Spectral gap of a quantum graph with nine vertices and 16 wires

The wires are AB, AG, BC, BD, BF, CD, CF, CH, DE, DF, EG, EH, HI of length 1; AI, FI, GI of length 2. The Hamiltonian is −d²/dx², with ψ continuous and outgoing slopes that add up to zero at each vertex, so λ₁ = 0. Bound the gap λ₂. How far does it fall when a wire is cut at its midpoint?

Bounds are rounded outwards (lower ones down, upper ones up). Percentages and ratios come from the printed bounds.

No single cut disconnects the graph, so rearrangement compares it with a ring of the same length 19: λ₂ ≥ 4π²/361 ≥ 0.109.

From above, take ψ linear on each wire, with A = 8, B = −8, C = −10, D = −10, E = 2, F = −10, G = 12, H = 1, I = 10.

wire | ℓ | ∫ψ′² | ∫ψ | ∫ψ²
AB | 1 | 256 | 0 | 64/3
AG | 1 | 16 | 10 | 304/3
AI | 2 | 2 | 18 | 488/3
BC | 1 | 4 | −9 | 244/3
BD | 1 | 4 | −9 | 244/3
BF | 1 | 4 | −9 | 244/3
CD | 1 | 0 | −10 | 100
CF | 1 | 0 | −10 | 100
CH | 1 | 121 | −9/2 | 91/3
DE | 1 | 144 | −4 | 28
DF | 1 | 0 | −10 | 100
EG | 1 | 100 | 7 | 172/3
EH | 1 | 1 | 3/2 | 7/3
FI | 2 | 200 | 0 | 200/3
GI | 2 | 2 | 22 | 728/3
HI | 1 | 81 | 11/2 | 37
all | 19 | 935 | −3/2 | 3881/3

With its mean removed, λ₂ ≤ 935/(3881/3 − (−3/2)²/19) = 213180/294929 ≤ 0.7229.

On all such functions, ∫ψ′² − 0.72∫ψ² has the diagonal (1.54, 3.04, 3.04, 3.04, 2.28, 2.3, 1.54, 2.28, 0.82) and the off-diagonals −1.12 for ℓ = 1 and −0.74 for ℓ = 2. Of its pivots 1.54, 2.23, 2.48, 1.33, 1.34, −9.65, 0.619, 2.14, 0.023, one is negative, so these functions' gap exceeds 0.72. The rest of a general ψ vanishes at the vertices, adds its energy without a cross term, and costs at least π²/4. By Cauchy–Schwarz, 1/λ₂ ≤ 1/0.72 + 4/π², so λ₂ ≥ 0.5573. Dividing the wires into equal elements, the same two arguments give:

length | nodes | lower | upper | width/upper | time
1 | 12 | 0.632 | 0.677 | 6.6% | 2 ms
1/2 | 31 | 0.639 | 0.650 | 1.7% | 3 ms
1/4 | 69 | 0.6406 | 0.6433 | 0.42% | 6 ms
1/8 | 145 | 0.64097 | 0.64163 | 0.10% | 20 ms

On a wire of length ℓ, a solution of energy k² is fixed by its end values, which allows an exact count. The number of levels below k² is Σ⌊kℓ/π⌋ plus the number of negative Gaussian pivots of the vertex matrix with diagonal Σ cot kℓ and off-diagonals −1/sin kℓ.

Here every kℓ is below π, so only the pivots count.

k | pivots, A to I | count
0.80068 | 1.91, 2.86, 3.20, 1.86, 1.87, −8.87, 0.818, 2.77, 4.0×10⁻⁵ | 1
0.80069 | 1.91, 2.86, 3.20, 1.86, 1.87, −8.87, 0.818, 2.77, −0.00028 | 2

The count alone gives 0.641088 ≤ λ₂ ≤ 0.641105, and its lower bound is 5.9 times the first one.

A cut only removes a constraint, so it cannot raise λ₂. The same count is repeated for each wire.

cut | trial ψ at its vertices | new λ₂ ≥ | new λ₂ ≤ | change of midpoint
FI | −10, 10 | 0.40455 | 0.40456 | −37%
AB | 8, −8 | 0.33805 | 0.33806 | −47%
DE | −10, 2 | 0.44104 | 0.44105 | −31%
CH | −10, 1 | 0.45547 | 0.45548 | −29%
EG | 2, 12 | 0.41763 | 0.41764 | −35%
HI | 1, 10 | 0.43646 | 0.43647 | −32%
AG | 8, 12 | 0.52272 | 0.52273 | −18%
AI | 8, 10 | 0.57413 | 0.57414 | −10%
BC | −8, −10 | 0.63430 | 0.63431 | −1.1%
BD | −8, −10 | 0.63520 | 0.63522 | −0.92%
BF | −8, −10 | 0.63268 | 0.63270 | −1.3%
GI | 12, 10 | 0.58378 | 0.58379 | −8.9%
EH | 2, 1 | 0.63987 | 0.63988 | −0.19%
CD | −10, −10 | 0.64107 | 0.64108 | −0.003%
CF | −10, −10 | 0.64106 | 0.64107 | −0.005%
DF | −10, −10 | 0.64097 | 0.64098 | −0.02%

Among these, the largest fall is 47%, for AB.